Sharing the kinetic energy among the terms of the potential −0.5/√r + 2 ln r + r³

In the continuum in three dimensions, H = −∇² + V(r) (ħ = 1, mass ½), with V(r) = −0.5/√r + 2 ln r + r³. Bound the lowest level E for ℓ = 1, ℓ = 3 and ℓ = 5 by splitting H into three one-term problems. Errors, in brackets, are relative to the kinetic energy.

Bounds are rounded outwards (lower ones down, upper ones up), and the scaled levels ε are rounded down. Errors come from the printed numbers.

Give each term a share x of T = −∇². The lowest level of a sum is at least the sum of the lowest levels, which by scaling are 0.5^(4/3) ε/x^(1/3) for −0.5/√r, 2[ε − ½ ln(2/x)] for 2 ln r and x^(3/5) ε for r³. Each ε is the level for coefficients of unit size. It depends on λ, where the centrifugal term is (λ² − ¼)/r². Validated node counts bound ε from below. The best shares make ⟨T⟩ equal in the pieces' own ground states. Next, λ²/r² can have its own shares y, so that a piece's kinetic part is proportional to x(−d²/dr² − 1/(4r²)) + yλ²/r², and its own λ is λ√(y/x). The best y make the pieces agree on ⟨1/r²⟩ too. Moments are uncertified, as is a piece's slack, which is its energy in the true state minus its lowest level. Errors are measured from the middle of the true level's interval.

For ℓ = 1, λ = 1.5, and the true level has 5.97032 < E < 5.97033, ⟨T⟩ ≈ 4.21 and ⟨1/r²⟩ ≈ 1.13. With ε = −0.286611, 1.64114 and 6.19185, equal shares give −0.1640 + 1.4905 + 3.2029, or E ≥ 4.52 (34%), and ⟨T⟩ ≈ 0.164, 3.00 and 5.77. Shares 0.0293, 0.238 and 0.7327 give −0.3689 + 1.1536 + 5.1378, or E ≥ 5.922 (1.1%), with ⟨T⟩ ≈ 4.20, 4.20 and 4.21, and ⟨1/r²⟩ ≈ 1.32, 1.26 and 1.08. With both kinds of share:
term | x | y | own λ | ε | level | ⟨1/r²⟩ | share of slack
−0.5/√r | 0.015 | 0.038 | 2.3875 | −0.227001 | −0.3653 | 1.13 | 11%
2 ln r | 0.15 | 0.293 | 2.0964 | 1.87924 | 1.1682 | 1.13 | 71%
r³ | 0.835 | 0.669 | 1.3426 | 5.74452 | 5.1554 | 1.13 | 18%
This sums to E ≥ 5.958 (0.29%), so y removes 74% of the error. The radial function r exp(−½(r/b)²) has ⟨H⟩ ≈ 2.5/b² − 0.426152/√b + 0.703157 + 2 ln b + 4.51352b³. At b = 0.77 that is 4.21656 − 0.48565 + 0.18043 + 2.06057, so E ≤ 5.9720 (0.040%).

For ℓ = 3, λ = 3.5, and the true level has 12.744112 < E < 12.744113, ⟨T⟩ ≈ 7.83 and ⟨1/r²⟩ ≈ 0.491. With ε = −0.184006, 2.28414 and 12.2734, equal shares give −0.105 + 2.777 + 6.349, or E ≥ 9.02 (48%), and ⟨T⟩ ≈ 0.105, 3.00 and 11.4. Shares 0.0132, 0.128 and 0.8588 give −0.3090 + 1.8194 + 11.2021, or E ≥ 12.712 (0.41%), with ⟨T⟩ ≈ 7.80, 7.81 and 7.83, and ⟨1/r²⟩ ≈ 0.542, 0.530 and 0.485. With both kinds of share:
term | x | y | own λ | ε | level | ⟨1/r²⟩
−0.5/√r | 0.0053 | 0.0154 | 5.9661 | −0.134555 | −0.30627 | 0.491
2 ln r | 0.067 | 0.146 | 5.1666 | 2.61746 | 1.83871 | 0.491
r³ | 0.9277 | 0.8386 | 3.3277 | 11.7245 | 11.20828 | 0.491
This sums to E ≥ 12.7407 (0.044%), so y removes 89% of the error. The radial function r³ exp(−½(r/b)^2.1) has ⟨H⟩ ≈ 5.092368/b² − 0.366709/√b + 1.2705787 + 2 ln b + 8.547388b³. At b = 0.807 that is 7.819387 − 0.408211 + 0.841715 + 4.492148, so E ≤ 12.74504 (0.012%).

For ℓ = 5, λ = 5.5, and the true level has 19.769858 < E < 19.769859, ⟨T⟩ ≈ 11.8 and ⟨1/r²⟩ ≈ 0.326. With ε = −0.141309, 2.67263 and 18.9161, equal shares give −0.08 + 3.55 + 9.78, or E ≥ 13.2 (56%), and ⟨T⟩ ≈ 0.0809, 3.00 and 17.6. Shares 0.00794, 0.0847 and 0.90736 give −0.2811 + 2.1835 + 17.8443, or E ≥ 19.746 (0.20%), with ⟨T⟩ ≈ 11.8, 11.8 and 11.8, and ⟨1/r²⟩ ≈ 0.351, 0.346 and 0.325. With both kinds of share:
term | x | y | own λ | ε | level | ⟨1/r²⟩
−0.5/√r | 0.0029 | 0.00886 | 9.6135 | −0.100281 | −0.27907 | 0.326
2 ln r | 0.041 | 0.0933 | 8.2968 | 3.0444 | 2.20147 | 0.326
r³ | 0.9561 | 0.89784 | 5.3298 | 18.3331 | 17.84588 | 0.326
This sums to E ≥ 19.7682 (0.014%), so y removes 93% of the error. The radial function r⁵ exp(−½(r/b)^2.2) has ⟨H⟩ ≈ 8.471673143/b² − 0.34222229/√b + 1.535906154 + 2 ln b + 11.734103764b³. At b = 0.847 that is 11.80870765 − 0.37184897 + 1.20379699 + 7.13017445, so E ≤ 19.77084 (0.0083%).